Exact dimer ground states of a spin-½ chain with one dimer per cell

Each cell n ∈ ℤ has spins aₙ and bₙ of length ½ (ħ = 1), in that order. With Tₙ = aₙ + bₙ,

H = D + λV, D = Σₙ 0.5 Tₙ², V = Σₙ [bₙ·Tₙ₊₂ + bₙ·Tₙ₊₁ + aₙ₊₂·Tₙ].

Singlets on these dimers have energy 0. Bracket the range −λ₋ ≤ λ ≤ λ₊ in which no state is lower.

Bounds are rounded outwards (lower ones down, upper ones up). Percentages come from the printed bounds.

If C is a spin, or a sum of spins, outside a dimer of total spin T, and has length at most ℓ, then −r T²/2 ≤ C·T ≤ ℓ T²/2, with r = 1 for ℓ = ½ and ℓ + 1 otherwise, the triplet being the worst case. H ≥ 0 as long as each dimer's term in D pays for its terms in λV.

For λ > 0, the terms of V, grouped by dimer, obey (bₙ₋₂ + bₙ₋₁ + aₙ₊₂)·Tₙ ≥ −(5/2) Tₙ²/2, so λ₊ ≥ 2/5.

Any state with ⟨λV⟩ < 0 wins once |λ| > ⟨D⟩/|⟨V⟩|. Trial states that gained little or nothing are left out. As a product state that repeats every cell, couple b₁ with a₃ to a singlet, so that ⟨b₁·a₃⟩ = −3/4. Per cell this has ⟨D⟩ = 3/4 and ⟨V⟩ = −3/2, so λ₊ ≤ 1/2. Matrix-product states of bond dimension χ give λ₊ ≤ 0.43231/0.90634 ≤ 0.477 (χ = 4), 0.40546/0.87665 ≤ 0.4626 (χ = 8) and 0.39834/0.86364 ≤ 0.4613 (χ = 16). Sharing each term among its copies in a cluster, equally or optimally, gives these lower bounds on λ₊:

best cluster tried of each length | equal shares | optimized | short of 0.4613 by | time
a₁…b₃ | 0.317 | 0.395 | 14% | 0.03 s
b₁…b₄ | 0.336 | 0.405 | 12% | 0.04 s
b₁…a₅ | 0.318 | 0.426 | 7.7% | 0.06 s
b₁…b₅ | 0.374 | 0.434 | 5.9% | 0.1 s
a₁…b₅ | 0.399 | 0.440 | 4.6% | 0.2 s
b₁…b₆ | 0.398 | 0.445 | 3.5% | 1 s
a₁…b₆ | 0.417 | 0.447 | 3.1% | 6 s

So 0.447 ≤ λ₊ ≤ 0.4613. The lower bound comes from the row a₁…b₆, and the upper from the state with χ = 16, by separate certificates that are not printed.

For λ < 0, the terms of −V, grouped by dimer, obey −(bₙ₋₂ + bₙ₋₁ + aₙ₊₂)·Tₙ ≥ −(3/2) Tₙ²/2, so λ₋ ≥ 2/3.

As a product state that repeats every cell, point a₁, b₁ up. Per cell this has ⟨D⟩ = 1 and ⟨V⟩ = 3/2, so λ₋ ≤ 2/3. So λ₋ = 2/3 exactly.